# A lower bound from separate bonds, with squares for the couplings between them: two C–H σ bonds and one Si–O σ bond of the cation C[OH+][SiH2]C

The cation C₂H₉OSi⁺ (SMILES C[OH+][SiH2]C, with its heavy atoms numbered from the left). Bond lengths in Å: O–Si 1.87; C4–H12, C4–H13 1.09. We keep 6 electrons in 6 atom-centred combinations of RHF/6-31G orbitals, and freeze the other 36. They are 1 = sp(O→Si), 2 = p(Si→O), 3 = sp(C4→H12), 4 = s(H12), 5 = sp(C4→H13), 6 = s(H13). Only the Coulomb integrals (pp|qq) and the larger exchange integrals (pq|pq) are kept, and the mean field of the others is included in h. Off-diagonal elements of h that are smaller than 20 millihartree are dropped.

H = Σ h_pq E_pq + ½ Σ (pq|rs) (E_pq E_rs − δ_qr E_ps), where E_pq = a†_p↑ a_q↑ + a†_p↓ a_q↓. It is defined by these rounded integrals, in units of 5 millihartree, with h_pq = h_qp and (pq|rs) = (qp|rs) = (rs|pq). Any others are zero.
h11 = −528, h22 = −340, h33 = −513, h44 = −404, h55 = −510, h66 = −390, h12 = −58, h23 = −7, h25 = 14, h34 = −80, h35 = −9, h36 = −11, h45 = −11, h46 = −12, h56 = −79
(11|11) = 191, (11|22) = 73, (11|33) = 40, (11|44) = 36, (11|55) = 38, (11|66) = 29, (22|22) = 81, (22|33) = 47, (22|44) = 38, (22|55) = 48, (22|66) = 39, (33|33) = 154, (33|44) = 97, (33|55) = 129, (33|66) = 75, (44|44) = 165, (44|55) = 76, (44|66) = 53, (55|55) = 155, (55|66) = 98, (66|66) = 166
(35|35) = 14

Proved bounds are rounded outwards, the gaps between them come from the printed numbers, and a number after “at most” is rounded up. Means, estimates and other approximate numbers below are rounded one at a time, so a list of them can miss its exact total in the last digit, and one that shows as zero may just be small. The bounds and gains that are used to compare choices come from unrounded coefficients, so a proof with rounded ones can differ from them. Choices that are combined are tuned again together, so their gains do not simply add.

The aim is to bound the lowest energy E of 6 electrons from below, while solving nothing larger than two orbitals. Write E12 for E_pq with p = 1 and q = 2, n1 = E11, T12 = E12 + E21, d1 = n1 (n1 − 1)/2 for double occupation, and |X|² = X†X.

An exchange integral K = (pq|pq) contributes −½ K n_p n_q − 2K S_p·S_q + K P_pq to H, where S_p is the spin in orbital p and P_pq = (E_pq² + E_qp²)/2 moves a pair. Between fragments, count its first term as part of the Coulomb repulsion.

## Choosing the fragments

Keep together pairs of orbitals that form bonds in the Hartree–Fock state, and give each fragment the number of electrons that it has there, rounded:
A: orbitals 1 and 2, joined by h12 = −58, with two electrons
B: orbitals 3 and 4, joined by h34 = −80, with two electrons
C: orbitals 5 and 6, joined by h56 = −79, with two electrons
Solving each bond in the mean field of the rest gives occupations near m = (1.7, 0.3, 1.1, 0.9, 1.1, 0.9). The potential that these put on each orbital from the other fragments is (144.3, 173.8, 283.8, 203.9, 281.6, 191.2). Measure each fragment's excess of electrons Q, and each bond's dipole D, from them:
QA = n1 + n2 − 2, QB = n3 + n4 − 2, QC = n5 + n6 − 2
DA = (n1 − n2)/2 − 0.7, DB = (n3 − n4)/2 − 0.1, DC = (n5 − n6)/2 − 0.1

Then, with the mean field's double counting as the constant,
H = −637.49 + HA + HB + HC + W − 7 T23 + 14 T25 − 9 T35 − 11 T36 − 11 T45 − 12 T46 − 28 S3·S5 + 14 P35
HA = −383.7 n1 − 166.2 n2 + 191 d1 + 81 d2 + 73 n1 n2 − 58 T12
HB = −229.2 n3 − 200.1 n4 + 154 d3 + 165 d4 + 97 n3 n4 − 80 T34
HC = −228.4 n5 − 198.8 n6 + 155 d5 + 166 d6 + 98 n5 n6 − 79 T56
W = 40.25 QA QB + 38.5 QA QC + 6.5 QA DB + 9 QA DC + 81.5 QB QC − 4.5 QB DA + 35 QB DC − 10 QC DA + 34 QC DB − 5 DA DB + 24 DB DC

## A trial state

Each bond's lowest singlet comes from a 3 × 3 matrix. With the electrons created in the order of their orbitals, up before down, the fragments' states are close to
φA = 50|20⟩ + 22|↑↓⟩ − 22|↓↑⟩ + 7|02⟩, with ⟨HA⟩ ≈ −627.21 and ⟨DA²⟩ ≈ 0.24
φB = 49|20⟩ + 50|↑↓⟩ − 50|↓↑⟩ + 35|02⟩, with ⟨HB⟩ ≈ −466.55 and ⟨DB²⟩ ≈ 0.40
φC = 49|20⟩ + 50|↑↓⟩ − 50|↓↑⟩ + 35|02⟩, with ⟨HC⟩ ≈ −461.57 and ⟨DC²⟩ ≈ 0.40
From the unrounded means, their product Φ has an energy of about −2192.79. Mixing in a little of what the couplings do to it, in amounts that are tuned numerically with the whole of H, gives
ψ = (1 − 0.06 DB DC + 0.04 E23 + 0.02 E24 − 0.07 E25 − 0.04 E26 + 0.03 E45 − 0.01 E51 + 0.03 E63) Φ
and summing exactly over its determinants shows that E ≤ −2195.33.

## A first bound

Each T lies between −2 and 2, so the hops between fragments contribute at least −128. Each P_pq − 2 S_p·S_q is at least −1, as its two parts act on different occupations, so the exchange contributes at least −14. W has only cross terms, and since 2xy ≥ −x² − y², it becomes a sum of squares once enough of each Q² and D² is added. What is added is subtracted from that fragment's Hamiltonian. The amounts are tuned numerically. A Q² costs nothing so long as the fragment still prefers its own number of electrons, but a D² costs its mean value, so the tuning keeps those small.

Completing squares exactly, with the last Q eliminated, confirms that
W + 40.9 QA² + 98.8 QB² + 97.4 QC² + 2.5 DA² + 18.6 DB² + 17.1 DC² ≥ 0.
Subtract from each fragment's Hamiltonian all the terms that were added for it to complete squares, and also μQ, with μ = −38, which changes nothing as the Q add up to zero. Its lowest levels with each number of electrons, rounded down, are then these.

| fragment | 0 | 1 | 2 | 3 | 4 |
| --- | --- | --- | --- | --- | --- |
| A | −240.83 | −477.41 | −627.81 | −625.50 | −624.63 |
| B | −471.39 | −437.29 | −474.28 | −438.13 | −470.99 |
| C | −465.78 | −433.53 | −468.65 | −429.31 | −455.18 |

Adding the lowest of each gives E ≥ −637.49 − 128 − 14 − 627.81 − 474.28 − 468.65 = −2350.23.

The lower bound is at most 154.90 below the upper bound. Evaluating each nonnegative part in ψ shows where that slack lies.

| part | slack |
| --- | --- |
| the bound on the hops | 123.68 |
| the bound on the exchange | 14.01 |
| the quadratic form | 15.95 |
| fragment A, above its lowest level | 0.05 |
| fragment B, above its lowest level | 0.50 |
| fragment C, above its lowest level | 0.70 |
| rounding of the total and of the rows above | 0.01 |

## What to improve

The couplings lower the energy from Φ to ψ by only about 2.54, as they act at second order, while this bound pays for them at first order. The cure is to use squares whose large part gives zero on Φ.

For the hops, it may help to use each bond's bonding and antibonding orbitals, which are nearly full and nearly empty unless the bond is stretched. Name them after the bond, with a star for antibonding. Before normalizing, simple ones are
A = (2, 1) and A* = (1, −2) on orbitals 1 and 2, with ⟨nA*⟩ ≈ 0.01 in φA
B = (1, 1) and B* = (1, −1) on orbitals 3 and 4, with ⟨nB*⟩ ≈ 0.03 in φB
C = (1, 1) and C* = (1, −1) on orbitals 5 and 6, with ⟨nC*⟩ ≈ 0.03 in φC
Between the normalized orbitals, the hops are
−(7/√10) T(A, B) − (7/√10) T(A, B*) + (14/√10) T(A*, B) + (14/√10) T(A*, B*) + (14/√10) T(A, C) + (14/√10) T(A, C*) − (28/√10) T(A*, C) − (28/√10) T(A*, C*) − 21.5 T(B, C) + 1.5 T(B, C*) + 1.5 T(B*, C) + 0.5 T(B*, C*)

With the best coefficients, better squares would gain this much (computed, not proved).

| better squares for | gain |
| --- | --- |
| the hops as they stand | 67.78 |
| the hops in terms of bonding and antibonding orbitals | 117.43 |
| the exchange | 11.23 |
| the dipoles | 13.96 |

Combined with the exchange and the dipoles, the two ways of treating the hops would gain about 98.42 and 144.01 in all, when tuned together. Treat the hops in terms of bonding and antibonding orbitals, the exchange and the dipoles.

Besides rounding, two things can make a proof fall short: its tuning leaves safety margins, and it doesn't split a coupling between two fragments if either unrounded part would be under a fifth of it.

## Squares for the hops that Pauli's principle blocks

A hop τ T between two nearly full orbitals p and q can hardly act. Summing over spin, |α a_p† − τ a_q†|²/α = τ T_pq + α (2 − n_p) + (τ²/α)(2 − n_q), in which both new terms nearly vanish on Φ. Between two nearly empty orbitals, use |α a_p + τ a_q|²/α in the same way. With α tuned, and rounding up,
−(7/√10) T(A, B) + 4.9(2 − nA) + (2 − nB) ≥ 0
(14/√10) T(A*, B*) + 4.6 nA* + 4.27 nB* ≥ 0
(14/√10) T(A, C) + 10(2 − nA) + 1.96(2 − nC) ≥ 0
−(28/√10) T(A*, C*) + 9.31 nA* + 8.43 nC* ≥ 0
−21.5 T(B, C) + 22.4(2 − nB) + 20.64(2 − nC) ≥ 0
0.5 T(B*, C*) + 0.5 nB* + 0.5 nC* ≥ 0

## Squares for the charge transfer

Let [Q > 0] and [Q < 0] project on too many and too few electrons in the fragment of orbital p. Removing an electron from p either starts from Q > 0 or ends at Q < 0, so, summing over spin,
|α a_p [Q > 0] + τ a_q|²/α + |α′ a_p† [Q < 0] − τ a_q†|²/α′ = τ T_pq + α n_p [Q > 0] + (τ²/α) n_q + α′ (2 − n_p) [Q < 0] + (τ²/α′)(2 − n_q).
The terms with α and α′ act only on ionized fragments, whose levels have room to come down. A hop's coefficient can be split into a part τ for each of its ends, to use the room in both fragments. With tuned values, and rounding up,
−(7/√10) T(A, B*) + 1.89 nA [QA > 0] + 2.6 nB* + 46(2 − nA) [QA < 0] + 0.11(2 − nB*) ≥ 0
(14/√10) T(A*, B) + 7.9 nB [QB > 0] + 2.49 nA* + 29(2 − nB) [QB < 0] + 0.68(2 − nA*) ≥ 0
(14/√10) T(A, C*) + 3.78 nA [QA > 0] + 5.19 nC* + 93(2 − nA) [QA < 0] + 0.22(2 − nC*) ≥ 0
−(6/√10) T(A*, C) + 10 nA* [QA > 0] + 0.36 nC + 8.3(2 − nA*) [QA < 0] + 0.44(2 − nC) ≥ 0
−(22/√10) T(A*, C) + 11.9 nC [QC > 0] + 4.07 nA* + 42(2 − nC) [QC < 0] + 1.16(2 − nA*) ≥ 0
1.5 T(B, C*) + 17 nC* [QC > 0] + 0.14 nB + 1.7(2 − nC*) [QC < 0] + 1.33(2 − nB) ≥ 0
1.5 T(B*, C) + 17 nB* [QB > 0] + 0.14 nC + 2(2 − nB*) [QB < 0] + 1.13(2 − nC) ≥ 0

## Squares for the exchange

The spin S_p of one orbital in a bond turns the bond's singlet into its triplet. So does the anti-Hermitian spin current S_pq − S_qp, where S_pq = ½ a_p† σ a_q with σ the Pauli matrices. A combination Y of the two annihilates the singlet if, apart from its sign, the current's coefficient is the covalent amplitude divided by the sum of the ionic ones. Rounding that gives
Y3 = S3 − 0.6(S34 − S43)
Y5 = S5 − 0.6(S56 − S65)

For a spin S_r in another fragment, summing over components, |α Y_p + ½ τ S_r|²/α = τ S_p·S_r + α |Y_p|² + (τ²/4α) S_r², and α can grow until an excited level of p's fragment comes down to its ground state. With tuned values, and rounding up,
−20 S3·S5 + 40|Y3|² + 2.5 S5² ≥ 0
−8 S3·S5 + 16|Y5|² + S3² ≥ 0

Removing a pair from orbital p, with b_p = a_p↓ a_p↑, either starts from Q > 0 in its fragment or ends at Q < −1. With brackets for the projectors on these, and e_p = 1 − n_p + d_p for an empty orbital, the squares |α b_p [Q > 0] + τ b_q|²/α + |α′ b_p† [Q < −1] + τ b_q†|²/α′ give, after rounding up,
8 P35 + 43 d3 [QB > 0] + 1.49 d5 + 64 e3 [QB < −1] + e5 ≥ 0
6 P35 + 32 d5 [QC > 0] + 1.13 d3 + 42 e5 [QC < −1] + 0.86 e3 ≥ 0

## Squares for the dispersion

Give half of each product of two dipoles to each of its bonds. The terms of W with a dipole are then Σ D V, where the fields are
VA = −4.5 QB − 10 QC − 2.5 DB
VB = 6.5 QA + 34 QC − 2.5 DA + 12 DC
VC = 9 QA + 35 QB + 12 DB
D doesn't vanish on a bond's state φ, but the anti-Hermitian current E_pq − E_qp excites φ in nearly the same way. So R = D + y (E_pq − E_qp) nearly annihilates it, when y minimizes the length of Rφ:
RA = DA − 0.33(E12 − E21), with ⟨|RA|²⟩ ≈ 0.003 in φA
RB = DB − 0.41(E34 − E43), with ⟨|RB|²⟩ ≈ 0.002 in φB
RC = DC − 0.41(E56 − E65), with ⟨|RC|²⟩ ≈ 0.002 in φC
The current drops out of the cross term of the square w |R + V/2w|² = w |R|² + D V + V²/4w, because it commutes with V. That replaces D V by −V²/4w, a polarization energy, and subtracts w |R|² from the bond's Hamiltonian. So w can grow until that brings one of the bond's other levels down to φ. Tuning all the coefficients together gives w = 5.1 for A, w = 49.5 for B and w = 44.5 for C. What is left of W is its terms with two Q, which we call W′.

## The improved bound

Completing squares exactly, with the last Q eliminated, confirms that
W′ − VA²/20.4 − VB²/198 − VC²/178 + 54 QB² + 52.3 QC² + 0.5 DA² + 1.8 DB² + 1.7 DC² ≥ 0.
Subtract from each fragment's Hamiltonian all the terms that were added for it to complete squares, and also μQ, with μ = −37, which changes nothing as the Q add up to zero. Its lowest levels with each number of electrons, rounded down, are then these.

| fragment | 0 | 1 | 2 | 3 | 4 |
| --- | --- | --- | --- | --- | --- |
| A | −404.83 | −629.30 | −631.52 | −629.48 | −536.83 |
| B | −467.06 | −468.72 | −470.24 | −468.68 | −403.07 |
| C | −462.85 | −465.73 | −467.28 | −465.66 | −397.60 |

Adding the lowest of each gives E ≥ −637.49 − 631.52 − 470.24 − 467.28 = −2206.53.

The lower bound is at most 11.20 below the upper bound. Evaluating each nonnegative part in ψ shows where that slack lies.

| part | slack |
| --- | --- |
| the squares for T(A, B) | 0.06 |
| the squares for T(A, B*) | 0.34 |
| the squares for T(A*, B) | 0.84 |
| the squares for T(A*, B*) | 0.16 |
| the squares for T(A, C) | 0.11 |
| the squares for T(A, C*) | 0.57 |
| the squares for T(A*, C) | 1.22 |
| the squares for T(A*, C*) | 0.27 |
| the squares for T(B, C) | 0.98 |
| the squares for T(B, C*) | 0.27 |
| the squares for T(B*, C) | 0.24 |
| the squares for T(B*, C*) | 0.02 |
| the squares for S3·S5 | 1.61 |
| the squares for P35 | 1.02 |
| the square with RA | 0.16 |
| the square with RB | 0.26 |
| the square with RC | 0.26 |
| the quadratic form | 0.87 |
| fragment A, above its lowest level | 0.15 |
| fragment B, above its lowest level | 0.78 |
| fragment C, above its lowest level | 1.01 |

## Result

So −2206.53 ≤ E ≤ −2195.33 is proved for this Hamiltonian. The window is 11.20 wide (about 56 millihartree). Diagonalizing in floating point gives E ≈ −2195.75, which isn't part of the proof.

# The same method for 6 electrons in 6 orbitals of dimethylsilane with its Si–C3 bond stretched to 2.50 Å

Dimethylsilane (C₂H₈Si, SMILES C[SiH2]C, with its heavy atoms numbered from the left), with its Si–C3 bond stretched from 1.90 to 2.50 Å. Bond lengths in Å: Si–H8 1.47; C3–H9 1.09. We keep 6 electrons in 6 atom-centred combinations of RHF/cc-pVDZ orbitals, and freeze the other 28. They are 1 = sp(C3→H9), 2 = s(H9), 3 = sp(Si→H8), 4 = s(H8), 5 = sp(Si→C3), 6 = sp(C3→Si). Only the Coulomb integrals (pp|qq) and the larger exchange integrals (pq|pq) are kept, and the mean field of the others is included in h. Off-diagonal elements of h that are smaller than 20 millihartree are dropped.

H = Σ h_pq E_pq + ½ Σ (pq|rs) (E_pq E_rs − δ_qr E_ps), where E_pq = a†_p↑ a_q↑ + a†_p↓ a_q↓. It is defined by these rounded integrals, in units of 5 millihartree, with h_pq = h_qp and (pq|rs) = (qp|rs) = (rs|pq). Any others are zero.
h11 = −428, h22 = −339, h33 = −311, h44 = −325, h55 = −336, h66 = −423, h12 = −79, h13 = 6, h15 = −4, h16 = −12, h25 = −8, h26 = −4, h34 = −58, h35 = −11, h36 = −4, h56 = −30
(11|11) = 158, (11|22) = 99, (11|33) = 37, (11|44) = 31, (11|55) = 51, (11|66) = 116, (22|22) = 160, (22|33) = 31, (22|44) = 25, (22|55) = 40, (22|66) = 71, (33|33) = 95, (33|44) = 80, (33|55) = 74, (33|66) = 44, (44|44) = 155, (44|55) = 54, (44|66) = 36, (55|55) = 90, (55|66) = 63, (66|66) = 130
(16|16) = 11, (35|35) = 8

The aim is to bound the lowest energy E of 6 electrons from below, while solving nothing larger than two orbitals.

## Choosing the fragments

Keep together pairs of orbitals that form bonds in the Hartree–Fock state, and give each fragment the number of electrons that it has there, rounded:
A: orbitals 1 and 2, joined by h12 = −79, with two electrons
B: orbitals 3 and 4, joined by h34 = −58, with two electrons
C: orbitals 5 and 6, joined by h56 = −30, with two electrons
Solving each bond in the mean field of the rest gives occupations near m = (1.1, 0.9, 0.9, 1.1, 0.9, 1.1). The potential that these put on each orbital from the other fragments is (234.85, 169.5, 180, 144.8, 214.5, 264.65). Measure each fragment's excess of electrons Q, and each bond's dipole D, from them:
QA = n1 + n2 − 2, QB = n3 + n4 − 2, QC = n5 + n6 − 2
DA = (n1 − n2)/2 − 0.1, DB = (n3 − n4)/2 + 0.1, DC = (n5 − n6)/2 + 0.1

Then, with the mean field's double counting as the constant,
H = −608.165 + HA + HB + HC + W + 6 T13 − 4 T15 − 12 T16 − 8 T25 − 4 T26 − 11 T35 − 4 T36 − 22 S1·S6 + 11 P16 − 16 S3·S5 + 8 P35
HA = −193.15 n1 − 169.5 n2 + 158 d1 + 160 d2 + 99 n1 n2 − 79 T12
HB = −131 n3 − 180.2 n4 + 95 d3 + 155 d4 + 80 n3 n4 − 58 T34
HC = −121.5 n5 − 158.35 n6 + 90 d5 + 130 d6 + 63 n5 n6 − 30 T56
W = 31 QA QB + 68.125 QA QC + 6 QA DB − 45.25 QA DC + 51 QB QC + 6 QB DA + 22 QB DC + 25.25 QC DA + 12 QC DB − 28.5 DA DC + 8 DB DC

## A trial state

Each bond's lowest singlet comes from a 3 × 3 matrix. With the electrons created in the order of their orbitals, up before down, the fragments' states are close to
φA = 47|20⟩ + 50|↑↓⟩ − 50|↓↑⟩ + 37|02⟩, with ⟨HA⟩ ≈ −395.76 and ⟨DA²⟩ ≈ 0.41
φB = 36|20⟩ + 50|↑↓⟩ − 50|↓↑⟩ + 47|02⟩, with ⟨HB⟩ ≈ −327.92 and ⟨DB²⟩ ≈ 0.40
φC = 28|20⟩ + 50|↑↓⟩ − 50|↓↑⟩ + 42|02⟩, with ⟨HC⟩ ≈ −258.82 and ⟨DC²⟩ ≈ 0.32
From the unrounded means, their product Φ has an energy of about −1590.66. Mixing in a little of what the couplings do to it, in amounts that are tuned numerically with the whole of H, gives
ψ = (1 + 0.09 DA DC − 0.03 DB DC + 0.03 E16 − 0.02 E31 + 0.08 E35 + 0.03 E36 − 0.03 E45 + 0.02 E51 + 0.02 E52 + 0.05 E53 + 0.03 E54 + 0.04 E61 + 0.03 E62) Φ
and summing exactly over its determinants shows that E ≤ −1592.50.

## A first bound

Each T lies between −2 and 2, so the hops between fragments contribute at least −98. Each P_pq − 2 S_p·S_q is at least −1, as its two parts act on different occupations, so the exchange contributes at least −19.

Completing squares exactly, with the last Q eliminated, confirms that
W + 98.6 QA² + 69.9 QB² + 46.1 QC² + 18.4 DA² + 3.6 DB² + 29.3 DC² ≥ 0.
Subtract from each fragment's Hamiltonian all the terms that were added for it to complete squares, and also μQ, with μ = −3, which changes nothing as the Q add up to zero. Its lowest levels with each number of electrons, rounded down, are then these.

| fragment | 0 | 1 | 2 | 3 | 4 |
| --- | --- | --- | --- | --- | --- |
| A | −400.59 | −367.34 | −403.46 | −367.12 | −399.89 |
| B | −285.64 | −292.30 | −329.39 | −307.93 | −326.04 |
| C | −190.70 | −230.41 | −269.69 | −264.83 | −266.40 |

Adding the lowest of each gives E ≥ −608.165 − 98 − 19 − 403.46 − 329.39 − 269.69 = −1727.705.

The lower bound is at most 135.21 below the upper bound.

| part | slack |
| --- | --- |
| the bound on the hops | 94.89 |
| the bound on the exchange | 19.06 |
| the quadratic form | 18.50 |
| fragment A, above its lowest level | 0.43 |
| fragment B, above its lowest level | 0.38 |
| fragment C, above its lowest level | 1.93 |
| rounding of the total and of the rows above | 0.02 |

## What to improve

The couplings lower the energy from Φ to ψ by only about 1.84, as they act at second order, while this bound pays for them at first order.

For the hops, it may help to use each bond's bonding and antibonding orbitals, which are nearly full and nearly empty unless the bond is stretched. Before normalizing, simple ones are
A = (1, 1) and A* = (1, −1) on orbitals 1 and 2, with ⟨nA*⟩ ≈ 0.02 in φA
B = (1, 1) and B* = (1, −1) on orbitals 3 and 4, with ⟨nB*⟩ ≈ 0.02 in φB
C = (1, 1) and C* = (1, −1) on orbitals 5 and 6, with ⟨nC*⟩ ≈ 0.07 in φC
Between the normalized orbitals, the hops are
3 T(A, B) + 3 T(A, B*) + 3 T(A*, B) + 3 T(A*, B*) − 14 T(A, C) + 2 T(A, C*) − 2 T(A*, C) + 6 T(A*, C*) − 7.5 T(B, C) − 3.5 T(B, C*) − 7.5 T(B*, C) − 3.5 T(B*, C*)

With the best coefficients, better squares would gain this much (computed, not proved).

| better squares for | gain |
| --- | --- |
| the hops as they stand | 47.70 |
| the hops in terms of bonding and antibonding orbitals | 86.68 |
| the exchange | 15.69 |
| the dipoles | 18.26 |

Combined with the exchange and the dipoles, the two ways of treating the hops would gain about 84.93 and 116.94 in all, when tuned together. Treat the hops in terms of bonding and antibonding orbitals, the exchange and the dipoles.

## Squares for the hops that Pauli's principle blocks

With α tuned, and rounding up,
3 T(A, B) + 2.65(2 − nA) + 3.4(2 − nB) ≥ 0
3 T(A*, B*) + 3.2 nA* + 2.82 nB* ≥ 0
−14 T(A, C) + 21.9(2 − nA) + 8.95(2 − nC) ≥ 0
6 T(A*, C*) + 11.4 nA* + 3.16 nC* ≥ 0
−7.5 T(B, C) + 13.7(2 − nB) + 4.11(2 − nC) ≥ 0
−3.5 T(B*, C*) + 6.2 nB* + 1.98 nC* ≥ 0

## Squares for the charge transfer

With tuned values, and rounding up,
3 T(A, B*) + 16 nB* [QB > 0] + 0.57 nA + 3.9(2 − nB*) [QB < 0] + 2.31(2 − nA) ≥ 0
3 T(A*, B) + 23 nA* [QA > 0] + 0.4 nB + 2.82(2 − nA*) [QA < 0] + 3.2(2 − nB) ≥ 0
2 T(A, C*) + 5.5 nA [QA > 0] + 0.73 nC* + 9.4(2 − nA) [QA < 0] + 0.43(2 − nC*) ≥ 0
−2 T(A*, C) + 14 nA* [QA > 0] + 0.29 nC + 3.3(2 − nA*) [QA < 0] + 1.22(2 − nC) ≥ 0
−2.5 T(B, C*) + 4.6 nB [QB > 0] + 1.36 nC* + 15(2 − nB) [QB < 0] + 0.42(2 − nC*) ≥ 0
−T(B, C*) + 5 nC* [QC > 0] + 0.2 nB + 1.1(2 − nC*) [QC < 0] + 0.91(2 − nB) ≥ 0
−6 T(B*, C) + 31 nB* [QB > 0] + 1.17 nC + 12(2 − nB*) [QB < 0] + 3(2 − nC) ≥ 0
−1.5 T(B*, C) + 1.41 nC [QC > 0] + 1.6 nB* + 7.9(2 − nC) [QC < 0] + 0.29(2 − nB*) ≥ 0

## Squares for the exchange

The spin S_p of one orbital in a bond turns the bond's singlet into its triplet. So does the anti-Hermitian spin current S_pq − S_qp, where S_pq = ½ a_p† σ a_q with σ the Pauli matrices. A combination Y of the two annihilates the singlet if, apart from its sign, the current's coefficient is the covalent amplitude divided by the sum of the ionic ones. Rounding that gives
Y1 = S1 − 0.6(S12 − S21)
Y3 = S3 − 0.6(S34 − S43)

With tuned values, and rounding up,
−22 S1·S6 + 38.3|Y1|² + 3.16 S6² ≥ 0
−16 S3·S5 + 34|Y3|² + 1.89 S5² ≥ 0

Removing a pair from orbital p, with b_p = a_p↓ a_p↑, either starts from Q > 0 in its fragment or ends at Q < −1. With brackets for the projectors on these, and e_p = 1 − n_p + d_p for an empty orbital, the squares |α b_p [Q > 0] + τ b_q|²/α + |α′ b_p† [Q < −1] + τ b_q†|²/α′ give
8 P16 + 25 d1 [QA > 0] + 2.56 d6 + 54 e1 [QA < −1] + 1.19 e6 ≥ 0
3 P16 + 11 d6 [QC > 0] + 0.82 d1 + 29 e6 [QC < −1] + 0.32 e1 ≥ 0
8 P35 + 12.2 d3 [QB > 0] + 5.25 d5 + 102 e3 [QB < −1] + 0.63 e5 ≥ 0

## Squares for the dispersion

The terms of W with a dipole are then Σ D V, where the fields are
VA = 6 QB + 25.25 QC − 14.25 DC
VB = 6 QA + 12 QC + 4 DC
VC = −45.25 QA + 22 QB − 14.25 DA + 4 DB
D doesn't vanish on a bond's state φ, but the anti-Hermitian current E_pq − E_qp excites φ in nearly the same way. So R = D + y (E_pq − E_qp) nearly annihilates it, when y minimizes the length of Rφ:
RA = DA − 0.42(E12 − E21), with ⟨|RA|²⟩ ≈ 0.000 in φA
RB = DB − 0.41(E34 − E43), with ⟨|RB|²⟩ ≈ 0.000 in φB
RC = DC − 0.34(E56 − E65), with ⟨|RC|²⟩ ≈ 0.003 in φC
Tuning all the coefficients together gives w = 48.8 for A, w = 13.1 for B and w = 38.9 for C.

## The improved bound

Completing squares exactly, with the last Q eliminated, confirms that
W′ − VA²/195.2 − VB²/52.4 − VC²/155.6 + 57.2 QA² + 22.6 QB² + 38.5 QC² + 4.5 DA² + 1.3 DB² + 2.2 DC² ≥ 0.
Subtract from each fragment's Hamiltonian all the terms that were added for it to complete squares, and also μQ, with μ = −14, which changes nothing as the Q add up to zero. Its lowest levels with each number of electrons, rounded down, are then these.

| fragment | 0 | 1 | 2 | 3 | 4 |
| --- | --- | --- | --- | --- | --- |
| A | −396.42 | −399.24 | −400.41 | −398.09 | −353.80 |
| B | −325.35 | −328.91 | −331.28 | −330.05 | −252.79 |
| C | −267.50 | −270.14 | −271.32 | −270.84 | −263.13 |

Adding the lowest of each gives E ≥ −608.165 − 400.41 − 331.28 − 271.32 = −1611.175.

The lower bound is at most 18.68 below the upper bound.

| part | slack |
| --- | --- |
| the squares for T(A, B) | 0.15 |
| the squares for T(A, B*) | 1.23 |
| the squares for T(A*, B) | 0.89 |
| the squares for T(A*, B*) | 0.17 |
| the squares for T(A, C) | 1.17 |
| the squares for T(A, C*) | 0.81 |
| the squares for T(A*, C) | 0.55 |
| the squares for T(A*, C*) | 0.45 |
| the squares for T(B, C) | 0.48 |
| the squares for T(B, C*) | 0.96 |
| the squares for T(B*, C) | 1.62 |
| the squares for T(B*, C*) | 0.43 |
| the squares for S1·S6 | 1.58 |
| the squares for P16 | 1.02 |
| the squares for S3·S5 | 1.04 |
| the squares for P35 | 0.79 |
| the square with RA | 0.13 |
| the square with RB | 0.11 |
| the square with RC | 0.44 |
| the quadratic form | 2.10 |
| fragment A, above its lowest level | 0.64 |
| fragment B, above its lowest level | 0.34 |
| fragment C, above its lowest level | 1.59 |
| rounding of the total and of the rows above | −0.01 |

## Result

So, rounding outwards, −1611.18 ≤ E ≤ −1592.50 is proved for this Hamiltonian. The window is 18.68 wide (about 93 millihartree). Diagonalizing in floating point gives E ≈ −1593.03, which isn't part of the proof.